At which order in the interaction does each density-matrix bound fail? Propynal (HCCCHO) with C3–H2 at 1.6 Å, (8e, 8o)

The model geometry is planar Cs, with these bond lengths in Å: C1–C2 1.20; C2–C3 1.43; C3–O 1.19; C1–H1 1.05; C3–H2 1.12. Angles: C2–C1–H1 180°, C1–C2–C3 180°, O–C3–C2 126°, H2–C3–C2 112°. From there C3–H2 is set to 1.6 Å, the pieces moving rigidly. H is the Coulomb Hamiltonian of 8 electrons in the 8 active orbitals of a ¹A′ CASSCF/def2-SVP solution, with 10 inner orbitals (10 a′) kept full. The orbitals listed are the canonical Hartree–Fock orbitals of this H. This finite model is defined by its integrals in double precision, and its lower bounds say nothing about the continuum.

Orbitals (Cs labels; main atomic weights):
1 (a″): π(C3–O); O 2p 51%, C3 2p 36%
2 (a′): σ(C3–H2); H2 1s 38%, C3 2p 31%, C2 2p 12%
3 (a″): π(C1–C2); C2 2p 44%, C1 2p 43%
4 (a′): in-plane π(C1–C2); C1 2p 45%, C2 2p 37%
5 (a″): π*(C1–C2, C3–O); C3 2p 33%, C1 2p 30%, O 2p 24%
6 (a′): σ*(C3–H2); H2 1s 36%, C1 2p 20%, C3 2p 17%
7 (a′): in-plane π*(C1–C2); C2 2p 37%, C1 2p 29%, H2 1s 12%
8 (a″): π*(C–C, C–O); C2 2p 36%, C3 2p 29%, C1 2p 24%

The determinant Φ with occupations |22220000⟩ lies at −189.3192 hartree. E is H's lowest singlet eigenvalue, in millihartree (mEh) from there, and −E will be called the correlation energy. Now let F be Φ's Fock operator and H(λ) = F + λ(H − F), with integrals again in double precision. E(λ) is its lowest singlet eigenvalue minus ⟨Φ|H(λ)|Φ⟩. How do the lower bounds on E(λ)/λ² depend on λ?

Energy bounds are rounded outwards (lower ones down, upper ones up). The gaps and percentages that follow come from the printed numbers.

⟨H⟩ is linear in the one- and two-electron density matrices (the moments), so its minimum under conditions that every state obeys is a lower bound, here certified in interval arithmetic. The minimizing moments are called the optimum. With annihilators a, occupations n = a†a and their total N, ⟨B†B⟩ ≥ 0 for any linear combination B of monomials aa (D), a†a† (Q) or a†a (G). For aaa (T1) or a†aa (T2), the three-electron terms cancel in ⟨B†B + BB†⟩ ≥ 0. The moments are spin-invariant, and obey the sum rules ⟨X(N − 8)⟩ = ⟨XS_z⟩ = 0 for X = 1 or a†a.

The orbital energies are −580, −525, −433, −427, 158, 219, 337, 401 mEh. As λ → 0, E/λ² tends to the MP2 energy. In it, moving electrons i,j → a,b gives −c(x² + y² − xy)/Δ, with the repulsion integrals x = (i,a|j,b) and y = (i,b|j,a), the rise Δ in orbital energies, and c = 1, 2 or 4 orderings of the indices. The largest terms are:
2,4 → 6,7: (2,6|4,7) = −65 and (2,7|4,6) = −48, so −4×(65² + 48² − 65×48)/1508 = −9.0
3,4 → 7,8: (3,7|4,8) = −8 and (3,8|4,7) = −61, so −4×(8² + 61² − 8×61)/1598 = −8.3
1,1 → 5,5: (1,5|1,5) = 108, so −108²/1476 = −7.9
2,2 → 6,6: (2,6|2,6) = 107, so −107²/1488 = −7.7
3,4 → 5,7: (3,5|4,7) = 53 and (3,7|4,5) = 6, so −4×(53² + 6² − 53×6)/1355 = −7.5
1,3 → 5,8: (1,5|3,8) = 56 and (1,8|3,5) = 38, so −4×(56² + 38² − 56×38)/1572 = −6.2
3,3 → 5,5: (3,5|3,5) = 80, so −80²/1182 = −5.4
From unrounded integrals, all terms add up to −100.42 (uncertified).

Bounds on E/λ², from above by the numerically exact full-CI state Ψ, with each gap as a share of that correlation energy. Pauli caps each spin orbital at one electron, and – was not solved. At λ = 2, the lowest state is no longer one that resembles Φ.
λ | weight of Φ | upper | D+Pauli | DQ | DG | DQG | DQG+T1 | DQG+T1+T2
1/32 | 0.99993 | −101.254 | −84301 (83157%) | −472 (366%) | −107.38 (6.1%) | −105.74 (4.4%) | −102.172 (0.91%) | –
1/16 | 0.99973 | −102.103 | −42265 (41294%) | −464 (354%) | −108.30 (6.1%) | −106.63 (4.4%) | −103.017 (0.90%) | –
1/8 | 0.9989 | −103.8590 | −21247 (20358%) | −450 (333%) | −110.22 (6.1%) | −108.50 (4.5%) | −104.782 (0.89%) | −103.8614 (0.0023%)
1/4 | 0.9951 | −107.6278 | −10741 (9880%) | −431 (300%) | −114.39 (6.3%) | −112.55 (4.6%) | −108.640 (0.94%) | −107.6431 (0.014%)
1/2 | 0.9773 | −116.4468 | −5505 (4627%) | −422 (262%) | −124.43 (6.9%) | −122.23 (5.0%) | −117.954 (1.3%) | −116.5556 (0.093%)
1 | 0.865 | −142.562 | −2954 (1972%) | −1554 (990%) | −155.32 (8.9%) | −151.83 (6.5%) | −146.36 (2.7%) | −143.386 (0.58%)
2 | 0.000 | −306.082 | −1825 (496%) | −1547 (405%) | −312.34 (2.0%) | −310.04 (1.3%) | −306.600 (0.17%) | −306.374 (0.095%)
−1/2 | 0.9867 | −89.1213 | −8794 (9767%) | −767 (761%) | −95.00 (6.6%) | −93.67 (5.1%) | −90.738 (1.8%) | −89.1572 (0.040%)
−1 | 0.957 | −80.424 | −4910 (6005%) | −2497 (3005%) | −87.28 (8.5%) | −86.36 (7.4%) | −83.68 (4.0%) | −80.704 (0.35%)
seconds at λ = 1 | – | – | 0.09 | 0.1 | 0.2 | 0.2 | 0.4 | 3.9

If a gap in E goes as λᵖ, then doubling λ multiplies the gap in E/λ² by 2ᵖ⁻².
conditions | λ | p
D+Pauli | 1/32 to 1/16 | 2 + log₂(42162.897/84199.746) = 1.0
DQ | 1/32 to 1/16 | 2 + log₂(361.897/370.746) = 2.0
DG | 1/32 to 1/16 | 2 + log₂(6.197/6.126) = 2.0
DQG | 1/32 to 1/16 | 2 + log₂(4.527/4.486) = 2.0
DQG+T1 | 1/32 to 1/16 | 2 + log₂(0.914/0.918) = 2.0
DQG+T1+T2 | 1/8 to 1/4 | 2 + log₂(0.0153/0.0024) = 4.7
To judge by these couplings: D+Pauli fails already at first order; DQ, DG, DQG and DQG+T1 get the second-order (MP2) term wrong; DQG+T1+T2 has an error that falls much faster than λ².

An eigenvalue is the least value of a condition's mean square over B with coefficients of norm 1. These are uncertified, like the moments below (– if above −10⁻⁵).
λ | 1/8 | 1/4 | 1/2 | 1 | 2 | −1/2 | −1
G at the DQ optimum | −0.035 | −0.13 | −0.47 | −3.0 | −3.0 | −0.69 | −3.0
T1 at the DQG optimum | −0.00009 | −0.00038 | −0.0020 | −0.013 | −0.18 | −0.0012 | −0.0037
T2 at the DQG optimum | −0.00018 | −0.00077 | −0.0037 | −0.018 | −0.21 | −0.0022 | −0.0077

At λ = 1/4, the DQ optimum violates G, for example on orbitals 5 [π*(C1–C2, C3–O)] and 8 [π*(C–C, C–O)]. Take B₁ = a†₈↑a₅↓ and B₂ = a†₅↑a₈↓.
rounded mean of | Ψ | DQ
B₁†B₁ = n₅↓(1−n₈↑) = n₅↓ − n₅↓n₈↑ | 0.001 | −0.001
B₂†B₂ = (1−n₅↑)n₈↓ = n₈↓ − n₅↑n₈↓ | 0.001 | −0.001
B₁†B₂ = a†₅↓a₈↑a†₅↑a₈↓ = −a†₅↑a†₅↓a₈↓a₈↑ | 0.000 | −0.005
The last column's −0.001 for B₁ is already impossible, and the cross term makes it worse. For B = B₁ + B₂, ⟨B†B⟩ = −0.001 − 0.001 − 2×0.005 = −0.012, against 0.002 in Ψ.

At λ = 1/4, the DQG optimum violates T1, for example on orbitals 3 [π(C1–C2)], 5 [π*(C1–C2, C3–O)] and 8 [π*(C–C, C–O)]. For B = a₈↑a₅↑a₃↑ (braces are anticommutators), {B†, B} = n₃↑n₅↑n₈↑ + (1−n₃↑)(1−n₅↑)(1−n₈↑) = 1 − n₃↑ − n₅↑ − n₈↑ + n₃↑n₅↑ + n₃↑n₈↑ + n₅↑n₈↑ has the mean 0.00001 in Ψ, but −0.00014 in that optimum.

At λ = 1/4, the DQG optimum violates T2, for example on orbitals 2 [σ(C3–H2)], 4 [in-plane π(C1–C2)], 6 [σ*(C3–H2)], 7 [in-plane π*(C1–C2)] and 8 [π*(C–C, C–O)]. Take B₁ = a†₈↓a₆↑a₂↑ and B₂ = a†₈↓a₇↑a₄↑.
rounded mean of | Ψ | DQG
{B₁†, B₁} = n₂↑n₆↑(1−n₈↓) + (1−n₂↑)(1−n₆↑)n₈↓ = n₈↓ + n₂↑n₆↑ − n₂↑n₈↓ − n₆↑n₈↓ | 0.00051 | 0.00059
{B₂†, B₂} = n₄↑n₇↑(1−n₈↓) + (1−n₄↑)(1−n₇↑)n₈↓ | 0.00034 | −0.00002
{B₁†, B₂} = [(1−n₈↓) + n₈↓]a†₂↑a†₆↑a₇↑a₄↑ = a†₂↑a†₆↑a₇↑a₄↑ | 0.00033 | 0.00024
The last column's −0.00002 for B₂ is already impossible, and the cross term makes it worse. For B = B₁ − 2B₂, ⟨B†B + BB†⟩ = 0.00059 − 4×0.00002 − 4×0.00024 = −0.00045, against 0.00055 in Ψ.

At λ = 2, the DQ optimum violates G, for example on orbitals 2 [σ(C3–H2)], 4 [in-plane π(C1–C2)], 6 [σ*(C3–H2)] and 7 [in-plane π*(C1–C2)]. Take B₁ = a†₄↓a₇↓ and B₂ = a†₂↑a₆↑.
rounded mean of | Ψ | DQ
B₁†B₁ = (1−n₄↓)n₇↓ = n₇↓ − n₄↓n₇↓ | 0.236 | 0.052
B₂†B₂ = (1−n₂↑)n₆↑ = n₆↑ − n₂↑n₆↑ | 0.256 | −0.001
B₁†B₂ = a†₇↓a₄↓a†₂↑a₆↑ = −a†₂↑a†₇↓a₆↑a₄↓ | 0.152 | 0.419
The last column's −0.001 for B₂ is already impossible, and the cross term makes it worse. For B = B₁ − B₂, ⟨B†B⟩ = 0.052 − 0.001 − 2×0.419 = −0.787, against 0.188 in Ψ.

At λ = −1, the DG optimum violates Q, for example on orbitals 1 [π(C3–O)], 3 [π(C1–C2)], 5 [π*(C1–C2, C3–O)] and 8 [π*(C–C, C–O)]. Take B₁ = a†₈↑a†₈↓, B₂ = a†₅↑a†₅↓, B₃ = a†₃↑a†₃↓ and B₄ = a†₁↑a†₁↓.
rounded mean of | Ψ | DG
B₁†B₁ = (1−n₈↑)(1−n₈↓) = 1 − n₈↑ − n₈↓ + n₈↑n₈↓ | 0.9849 | 0.9840
B₂†B₂ = (1−n₅↑)(1−n₅↓) = 1 − n₅↑ − n₅↓ + n₅↑n₅↓ | 0.9793 | 0.9789
B₃†B₃ = (1−n₃↑)(1−n₃↓) = 1 − n₃↑ − n₃↓ + n₃↑n₃↓ | 0.0060 | 0.0074
B₄†B₄ = (1−n₁↑)(1−n₁↓) = 1 − n₁↑ − n₁↓ + n₁↑n₁↓ | 0.0048 | 0.0055
B₁†B₂ = a₈↓a₈↑a†₅↑a†₅↓ = a†₅↑a†₅↓a₈↓a₈↑ | 0.0037 | 0.0059
B₁†B₃ = a₈↓a₈↑a†₃↑a†₃↓ = a†₃↑a†₃↓a₈↓a₈↑ | 0.0437 | 0.0538
B₁†B₄ = a₈↓a₈↑a†₁↑a†₁↓ = a†₁↑a†₁↓a₈↓a₈↑ | 0.0244 | 0.0401
B₂†B₃ = a₅↓a₅↑a†₃↑a†₃↓ = a†₃↑a†₃↓a₅↓a₅↑ | 0.0529 | 0.0645
B₂†B₄ = a₅↓a₅↑a†₁↑a†₁↓ = a†₁↑a†₁↓a₅↓a₅↑ | 0.0537 | 0.0632
B₃†B₄ = a₃↓a₃↑a†₁↑a†₁↓ = a†₁↑a†₁↓a₃↓a₃↑ | 0.0029 | 0.0017
For B = B₁ + B₂ − 7B₃ − 7B₄, the last column gives ⟨B†B⟩ = 0.9840 + 0.9789 + 49×0.0074 + 49×0.0055 + 2×0.0059 − 14×0.0538 − 14×0.0401 − 14×0.0645 − 14×0.0632 + 98×0.0017 = −0.3290, against 0.3392 in Ψ.

The DQ gap is 111 times the DG gap with repulsion (λ = 1), and 352 times it with attraction (λ = −1).